Electrons at fillings 2/9, 2/5 and 2/3 of a Landau level that is 75% n = 1 and 25% n = 0, above a metal gate

Spin-polarized electrons on the infinite plane are confined to a Landau level that is 75% n = 1 and 25% n = 0, with ν particles per flux quantum. Lengths are in magnetic lengths ℓ, and energies in e²/ℓ. A metal plane at distance 3 gives each charge an opposite image. The pair potential is v(r) = 1/r − 1/√(r² + 36), with transform v̂(k) = 2π(1 − exp(−6k))/k. The level's form factor is F = 1 − (3/8)x, with x = k². We bound ε, the least interaction energy per particle less the uniform mean field, in this projected model.

Bounds are rounded outwards: lower ones and their terms down, and upper ones (the trial states' energies) up. Gaps and percentages come from the printed numbers.

The guiding centres Rⱼ have a structure factor s = ⟨|Σⱼ exp(ik·Rⱼ)|²⟩/N ≥ 0, averaged over angles and without the mean density's peak. Write x = k² and [f] = ∫s f exp(−x/2) dx. A particle has on average aₘ = 2ν − 2(−1)ᵐ + [Lₘ] ≥ 0 partners of relative angular momentum m, with Laguerre's Lₘ(x). The statistics make aₘ = 0 for even m. Pairs of holes can't be negative in number either, so aₘ ≥ 8 − 4/ν for odd m. With U = (1 − (3/8)x)² v̂/(4π), ε = ε₀ + [U]/2, where ε₀ = −½∫U exp(−x/2) dx = −0.34269, rounded down. Since s ≥ 0, any W ≤ U has [W] ≤ [U]. A certificate is a W whose moment the constraints bound from below. Interval arithmetic proves each inequality for all x > 0.

Those are the pair constraints. For three-fermion operators O, ⟨O†O + OO†⟩ ≥ 0 gives matrix conditions on the same unknowns. T2 is for a pair with odd m and a hole with angular momentum j about it, up to some m + j. Its diagonal is aₘ/4 + [ψ] ≥ 1, where ψ = 2(i!/(i + l)!) xˡ Lᵢ⁽ˡ⁾(x)² exp(−x/2), i = min(m, j) and l = |m − j|. T1 is for three particles, up to some total angular momentum, and starts with 3a₁ + a₃ ≥ 16 − 16/(3ν).

ν = 2/9.
W = 0.2L₀ + 0.094L₁ + 0.0795L₂ + 0.0152L₃ = 0.3887 − 0.2986x + 0.1251x²/2 − 0.0152x³/6 ≤ U

x | 0.5 | 1 | 1.9 | 4 | 7.7 | 10 | 15
U | 0.4601 | 0.1948 | 0.0300 | 0.0625 | 0.6419 | 1.196 | 2.762
W | 0.2547 | 0.1501 | 0.0298 | 0.0330 | 0.6415 | 1.124 | 1.433

So [W] = 0.3406 − 0.7774ν + 0.094a₁ + 0.0152a₃, and ε ≥ −0.34269 + 0.08392 = −0.25877.

ν = 2/5.
W = 0.1374L₀ + 0.056L₁ + 0.0639L₂ + 0.0104L₃ = 0.2677 − 0.215x + 0.0951x²/2 − 0.0104x³/6 ≤ U

x | 0.5 | 1 | 2 | 2.8 | 4 | 7.2 | 10 | 15
U | 0.4601 | 0.1948 | 0.0221 | 0.0007 | 0.0625 | 0.5385 | 1.196 | 2.762
W | 0.1719 | 0.0985 | 0.0140 | 0.0004 | 0.0576 | 0.5377 | 1.139 | 1.891

So [W] ≥ 0.08337 + 0.0248a₁ + 0.0104(3a₁ + a₃ − 8/3), and ε ≥ −0.34269 + 0.04168 = −0.30101.

ν = 2/3. Use T2 for m = 1 and j = 2, with ψ = x(2 − x)² exp(−x/2). The optimum with pair constraints alone violates it, with a₁/4 + [ψ] = 0.925.
W = 0.146L₀ + 0.067L₁ + 0.057L₂ + 0.0047L₃ + 0.0216ψ = 0.2747 − 0.1951x + 0.0711x²/2 − 0.0047x³/6 + 0.0216ψ ≤ U

x | 0.5 | 1 | 2.4 | 4 | 5.8 | 12.6
U | 0.4601 | 0.1948 | 0.0032 | 0.0625 | 0.2866 | 1.955
W | 0.2049 | 0.1275 | 0.0029 | 0.0597 | 0.2857 | 1.950

So [W] ≥ 0.05053 + 0.0481(a₁ − 2) + 0.0002(a₃ − 2) + 0.0216(a₁/4 + [ψ] − 1) + 0.0045(3a₁ + a₃ − 8), and ε ≥ −0.34269 + 0.02526 = −0.31743.

Upper bounds come from Hartree–Fock states. Uniform occupation gives νε₀, and each density wave adds its direct energy less its exchange.

State | ν = 2/9 | ν = 2/5 | ν = 2/3
uniform occupation | −0.0761 | −0.1370 | −0.2284
stripes | −0.1946 (period 4.9) | −0.2445 (period 4.4) | −0.2861 (period 4.5)
triangular Wigner crystal | −0.2290 | −0.2599 | −0.2978 (of holes)
triangular crystal of 2-particle bubbles | −0.1583 | −0.2448 | −0.2825 (of holes)
triangular crystal of 3-particle bubbles | – | −0.2152 | −0.2604 (of holes)

Optimized lower bounds follow, first from the pair constraints up to a given m, and last with one group of them left out.

Constraints | ν = 2/9 | ν = 2/5 | ν = 2/3 | Time
s ≥ 0 alone | −0.3427 | −0.3427 | −0.3427 | –
m ≤ 1 | −0.3424 | −0.3427 | −0.3427 | 0.03 s
m ≤ 3 | −0.2587 | −0.3092 | −0.3189 | 0.04 s
m ≤ 5 | −0.2509 | −0.3046 | −0.3189 | 0.05 s
m ≤ 7 | −0.2504 | −0.3046 | −0.3189 | 0.05 s
m ≤ 11 | −0.2501 | −0.3030 | −0.3180 | 0.09 s
m ≤ 15 | −0.2499 | −0.3029 | −0.3176 | 0.1 s
m ≤ 19 | −0.2497 | −0.3029 | −0.3176 | 0.1 s
pairs and T1 to 15 | −0.2497 | −0.2987 | −0.3176 | 0.2 s
pairs and T2 to 4 | −0.2497 | −0.3029 | −0.3164 | 0.1 s
pairs and T2 to 10 | −0.2489 | −0.2906 | −0.3120 | 0.5 s
pairs and T1 to 15 and T2 to 16 | −0.2462 | −0.2896 | −0.3110 | 1.0 s
m ≤ 19 without the statistics' zeros | −0.2500 | −0.3087 | −0.3186 | –
m ≤ 19 without aₘ ≥ 0 | −0.2951 | −0.3060 | −0.3176 | –
m ≤ 19 without hole pairs | – | – | −0.3223 | –

With gaps relative to the best trial state's gain over uniform occupation:
At ν = 2/9, −0.2462 ≤ ε ≤ −0.2290 (11%); T1 and T2 close 17% of the gap that pairs leave.
At ν = 2/5, −0.2896 ≤ ε ≤ −0.2599 (24%); T1 and T2 close 31% of the gap that pairs leave.
At ν = 2/3, −0.3110 ≤ ε ≤ −0.2978 (19%); T1 and T2 close 33% of the gap that pairs leave.

The first amplitudes at the relaxations' optima are uncertified, and 0 means under 0.0005.

m | 1 | 3 | 5 | 7
pseudopotential Vₘ | 0.321 | 0.166 | 0.0995 | 0.0699
ν = 2/9: aₘ with pair constraints | 0 | 0 | 0 | 3.39
with T1 and T2 | 0 | 0 | 1.15 | 0.92
in the best trial state | 0.03 | 0.31 | 1.03 | 1.64
ν = 2/5: aₘ with pair constraints | 0 | 2.04 | 4.33 | 0.11
with T1 and T2 | 0.12 | 2.62 | 2.15 | 1.17
in the best trial state | 0.58 | 2.01 | 2.12 | 1.28
ν = 2/3: aₘ with pair constraints | 2.00 | 2.19 | 4.48 | 2.44
with T1 and T2 | 2.00 | 2.73 | 3.20 | 2.65
in the best trial state | 2.14 | 2.70 | 3.04 | 2.76